At which order in the interaction does each density-matrix bound fail? Azete (C₃H₃N), (8e, 8o)

The model geometry is planar Cs, with these bond lengths in Å: C1–C2 1.33; C1–C3 1.53; C2–N 1.53; C3–N 1.27; C1–H1 1.07; C2–H2 1.07; C3–H3 1.08. Angles: C3–C1–C2 86°, H1–C1–C2 137°, H2–C2–C1 140°, H3–C3–C1 136°. H is the Coulomb Hamiltonian of 8 electrons in the 8 active orbitals of a ¹A′ CASSCF/cc-pVDZ solution, with 10 inner orbitals (10 a′) kept full. The orbitals listed are the canonical Hartree–Fock orbitals of this H. This finite model is defined by its integrals in double precision, and its lower bounds say nothing about the continuum.

Orbitals (Cs labels; main atomic weights):
1 (a′): σ(C3–N, C3–H3); N 2p 40%, C3 2s 25%, C3 2p 17%
2 (a′): σ(C3–N, C3–H3); C3 2p 48%, H3 1s 32%
3 (a″): π(C–C, C–N); N 2p 32%, C3 2p 29%, C2 2p 21%
4 (a″): mixed π; C1 2p 33%, C2 2p 27%, N 2p 24%
5 (a″): mixed π; C2 2p 35%, C1 2p 28%, C3 2p 23%
6 (a″): π*(C–C, C–N); C3 2p 33%, N 2p 29%, C1 2p 20%
7 (a′): σ*(C3–H3); H3 1s 50%, C3 2s 27%
8 (a′): σ*(C3–N); C3 2p 41%, N 2p 27%

The determinant Φ with occupations |22220000⟩ lies at −169.6543 hartree. E is H's lowest singlet eigenvalue, in millihartree (mEh) from there, and −E will be called the correlation energy. Now let F be Φ's Fock operator and H(λ) = F + λ(H − F), with integrals again in double precision. E(λ) is its lowest singlet eigenvalue minus ⟨Φ|H(λ)|Φ⟩. How do the lower bounds on E(λ)/λ² depend on λ?

Energy bounds are rounded outwards (lower ones down, upper ones up). The gaps and percentages that follow come from the printed numbers.

⟨H⟩ is linear in the one- and two-electron density matrices (the moments), so its minimum under conditions that every state obeys is a lower bound, here certified in interval arithmetic. The minimizing moments are called the optimum. With annihilators a, occupations n = a†a and their total N, ⟨B†B⟩ ≥ 0 for any linear combination B of monomials aa (D), a†a† (Q) or a†a (G). For aaa (T1) or a†aa (T2), the three-electron terms cancel in ⟨B†B + BB†⟩ ≥ 0. The moments are spin-invariant, and obey the sum rules ⟨X(N − 8)⟩ = ⟨XS_z⟩ = 0 for X = 1 or a†a.

The orbital energies are −853, −674, −525, −314, 146, 356, 678, 1014 mEh. As λ → 0, E/λ² tends to the MP2 energy. In it, moving electrons i,j → a,b gives −c(x² + y² − xy)/Δ, with the repulsion integrals x = (i,a|j,b) and y = (i,b|j,a), the rise Δ in orbital energies, and c = 1, 2 or 4 orderings of the indices. The largest terms are:
3,4 → 5,6: (3,5|4,6) = 84 and (3,6|4,5) = 56, so −4×(84² + 56² − 84×56)/1341 = −16.4
4,4 → 6,6: (4,6|4,6) = 91, so −91²/1340 = −6.2
3,3 → 5,5: (3,5|3,5) = 84, so −84²/1342 = −5.3
2,2 → 7,7: (2,7|2,7) = 117, so −117²/2704 = −5.1
4,4 → 5,5: (4,5|4,5) = 64, so −64²/920 = −4.5
1,4 → 6,8: (1,6|4,8) = 11 and (1,8|4,6) = 58, so −4×(11² + 58² − 11×58)/2537 = −4.5
2,4 → 6,8: (2,6|4,8) = 4 and (2,8|4,6) = 50, so −4×(4² + 50² − 4×50)/2358 = −3.9
From unrounded integrals, all terms add up to −87.82 (uncertified).

Bounds on E/λ², from above by the numerically exact full-CI state Ψ, with each gap as a share of that correlation energy. Pauli caps each spin orbital at one electron, and – was not solved.
λ | weight of Φ | upper | D+Pauli | DQ | DG | DQG | DQG+T1 | DQG+T1+T2
1/32 | 0.99995 | −88.476 | −55968 (63158%) | −396 (348%) | −94.01 (6.3%) | −91.42 (3.3%) | −88.960 (0.55%) | –
1/16 | 0.99981 | −89.149 | −28698 (32091%) | −396 (344%) | −94.76 (6.3%) | −92.14 (3.4%) | −89.636 (0.55%) | –
1/8 | 0.9992 | −90.5473 | −15061 (16533%) | −396 (337%) | −96.33 (6.4%) | −93.67 (3.4%) | −91.048 (0.55%) | −90.5483 (0.0011%)
1/4 | 0.9965 | −93.5750 | −8215 (8679%) | −397 (324%) | −99.77 (6.6%) | −97.02 (3.7%) | −94.136 (0.60%) | −93.5802 (0.0056%)
1/2 | 0.9830 | −100.8092 | −4683 (4545%) | −401 (298%) | −108.14 (7.3%) | −105.24 (4.4%) | −101.647 (0.83%) | −100.8416 (0.032%)
1 | 0.880 | −123.633 | −2724 (2103%) | −506 (309%) | −135.39 (9.5%) | −132.45 (7.1%) | −126.03 (1.9%) | −123.865 (0.19%)
2 | 0.020 | −246.509 | −1760 (614%) | −1307 (430%) | −267.2 (8.4%) | −263.05 (6.7%) | −253.40 (2.8%) | −248.123 (0.65%)
−1/2 | 0.9907 | −79.0565 | −6728 (8410%) | −476 (502%) | −83.89 (6.1%) | −81.72 (3.4%) | −79.777 (0.91%) | −79.0658 (0.012%)
−1 | 0.969 | −72.5178 | −4057 (5494%) | −1018 (1304%) | −77.41 (6.7%) | −75.56 (4.2%) | −73.812 (1.8%) | −72.5643 (0.064%)
seconds at λ = 1 | – | – | 0.09 | 0.1 | 0.2 | 0.2 | 0.6 | 4.8

If a gap in E goes as λᵖ, then doubling λ multiplies the gap in E/λ² by 2ᵖ⁻².
conditions | λ | p
D+Pauli | 1/32 to 1/16 | 2 + log₂(28608.851/55879.524) = 1.0
DQ | 1/32 to 1/16 | 2 + log₂(306.851/307.524) = 2.0
DG | 1/32 to 1/16 | 2 + log₂(5.611/5.534) = 2.0
DQG | 1/32 to 1/16 | 2 + log₂(2.991/2.944) = 2.0
DQG+T1 | 1/32 to 1/16 | 2 + log₂(0.487/0.484) = 2.0
DQG+T1+T2 | 1/4 to 1/2 | 2 + log₂(0.0324/0.0052) = 4.6
To judge by these couplings: D+Pauli fails already at first order; DQ, DG, DQG and DQG+T1 get the second-order (MP2) term wrong; DQG+T1+T2 has an error that falls much faster than λ².

An eigenvalue is the least value of a condition's mean square over B with coefficients of norm 1. These are uncertified, like the moments below (– if above −10⁻⁵).
λ | 1/8 | 1/4 | 1/2 | 1 | 2 | −1/2 | −1
G at the DQ optimum | −0.025 | −0.098 | −0.34 | −1.4 | −3.0 | −0.31 | −3.0
T1 at the DQG optimum | −0.00005 | −0.00020 | −0.0010 | −0.0068 | −0.061 | −0.00085 | −0.0026
T2 at the DQG optimum | −0.00008 | −0.00039 | −0.0019 | −0.011 | −0.094 | −0.0012 | −0.0032

At λ = 1/4, the DQ optimum violates G, for example on orbitals 3 [π(C–C, C–N)] and 4 [mixed π]. Take B₁ = a†₄↑a₃↓ and B₂ = a†₃↑a₄↓.
rounded mean of | Ψ | DQ
B₁†B₁ = n₃↓(1−n₄↑) = n₃↓ − n₃↓n₄↑ | 0.0010 | −0.0007
B₂†B₂ = (1−n₃↑)n₄↓ = n₄↓ − n₃↑n₄↓ | 0.0007 | −0.0007
B₁†B₂ = a†₃↓a₄↑a†₃↑a₄↓ = −a†₃↑a†₃↓a₄↓a₄↑ | −0.0005 | −0.0025
The last column's −0.0007 for B₁ is already impossible, and the cross term makes it worse. For B = B₁ + B₂, ⟨B†B⟩ = −0.0007 − 0.0007 − 2×0.0025 = −0.0064, against 0.0007 in Ψ.

At λ = 1/4, the DQG optimum violates T1, for example on orbitals 3 [π(C–C, C–N)], 4 [mixed π] and 6 [π*(C–C, C–N)]. For B = a₆↑a₄↑a₃↑ (braces are anticommutators), {B†, B} = n₃↑n₄↑n₆↑ + (1−n₃↑)(1−n₄↑)(1−n₆↑) = 1 − n₃↑ − n₄↑ − n₆↑ + n₃↑n₄↑ + n₃↑n₆↑ + n₄↑n₆↑ has the mean 0.00002 in Ψ, but −0.00007 in that optimum.

At λ = 1/4, the DQG optimum violates T2, for example on orbitals 1, 2 [σ(C3–N, C3–H3)], 3 [π(C–C, C–N)] and 7 [σ*(C3–H3)]. Take B₁ = a†₃↓a₇↓a₁↑ and B₂ = a†₃↓a₇↓a₂↑.
rounded mean of | Ψ | DQG
{B₁†, B₁} = n₁↑(1−n₃↓)n₇↓ + (1−n₁↑)n₃↓(1−n₇↓) = n₃↓ − n₁↑n₃↓ + n₁↑n₇↓ − n₃↓n₇↓ | 0.00027 | 0.00012
{B₂†, B₂} = n₂↑(1−n₃↓)n₇↓ + (1−n₂↑)n₃↓(1−n₇↓) | 0.00021 | 0.00012
{B₁†, B₂} = [(1−n₃↓)n₇↓ − n₃↓(1−n₇↓)]a†₁↑a₂↑ = −(n₃↓ − n₇↓)a†₁↑a₂↑ | 0.00016 | 0.00018
In the last column the cross term's size exceeds the Cauchy–Schwarz limit √(0.00012×0.00012) = 0.00012. For B = B₁ − B₂, ⟨B†B + BB†⟩ = 0.00012 + 0.00012 − 2×0.00018 = −0.00012, against 0.00016 in Ψ.

At λ = 2, the DQ optimum violates G, for example on orbitals 4, 5 [mixed π] and 8 [σ*(C3–N)]. Take B₁ = a†₅↑a₈↓ and B₂ = a†₄↑a₈↓.
rounded mean of | Ψ | DQ
B₁†B₁ = (1−n₅↑)n₈↓ = n₈↓ − n₅↑n₈↓ | 0.023 | −0.050
B₂†B₂ = (1−n₄↑)n₈↓ = n₈↓ − n₄↑n₈↓ | 0.047 | −0.232
B₁†B₂ = −n₈↓a†₄↑a₅↑ | −0.001 | −0.633
The last column's −0.232 for B₂ is already impossible, and the cross term makes it worse. For B = B₁ + B₂, ⟨B†B⟩ = −0.050 − 0.232 − 2×0.633 = −1.548, against 0.068 in Ψ.

At λ = −1, the DG optimum violates Q, for example on orbitals 2 [σ(C3–N, C3–H3)], 7 [σ*(C3–H3)] and 8 [σ*(C3–N)]. Take B₁ = a†₇↑a†₇↓, B₂ = a†₈↑a†₈↓ and B₃ = a†₂↑a†₂↓.
rounded mean of | Ψ | DG
B₁†B₁ = (1−n₇↑)(1−n₇↓) = 1 − n₇↑ − n₇↓ + n₇↑n₇↓ | 0.9953 | 0.9954
B₂†B₂ = (1−n₈↑)(1−n₈↓) = 1 − n₈↑ − n₈↓ + n₈↑n₈↓ | 0.9890 | 0.9890
B₃†B₃ = (1−n₂↑)(1−n₂↓) = 1 − n₂↑ − n₂↓ + n₂↑n₂↓ | 0.0019 | 0.0018
B₁†B₂ = a₇↓a₇↑a†₈↑a†₈↓ = a†₈↑a†₈↓a₇↓a₇↑ | 0.0007 | 0.0020
B₁†B₃ = a₇↓a₇↑a†₂↑a†₂↓ = a†₂↑a†₂↓a₇↓a₇↑ | 0.0324 | 0.0407
B₂†B₃ = a₈↓a₈↑a†₂↑a†₂↓ = a†₂↑a†₂↓a₈↓a₈↑ | 0.0231 | 0.0338
For B = B₁ + B₂ − 20B₃, the last column gives ⟨B†B⟩ = 0.9954 + 0.9890 + 400×0.0018 + 2×0.0020 − 40×0.0407 − 40×0.0338 = −0.2716, against 0.5257 in Ψ.

The DQ gap is 33 times the DG gap with repulsion (λ = 1), and 193 times it with attraction (λ = −1).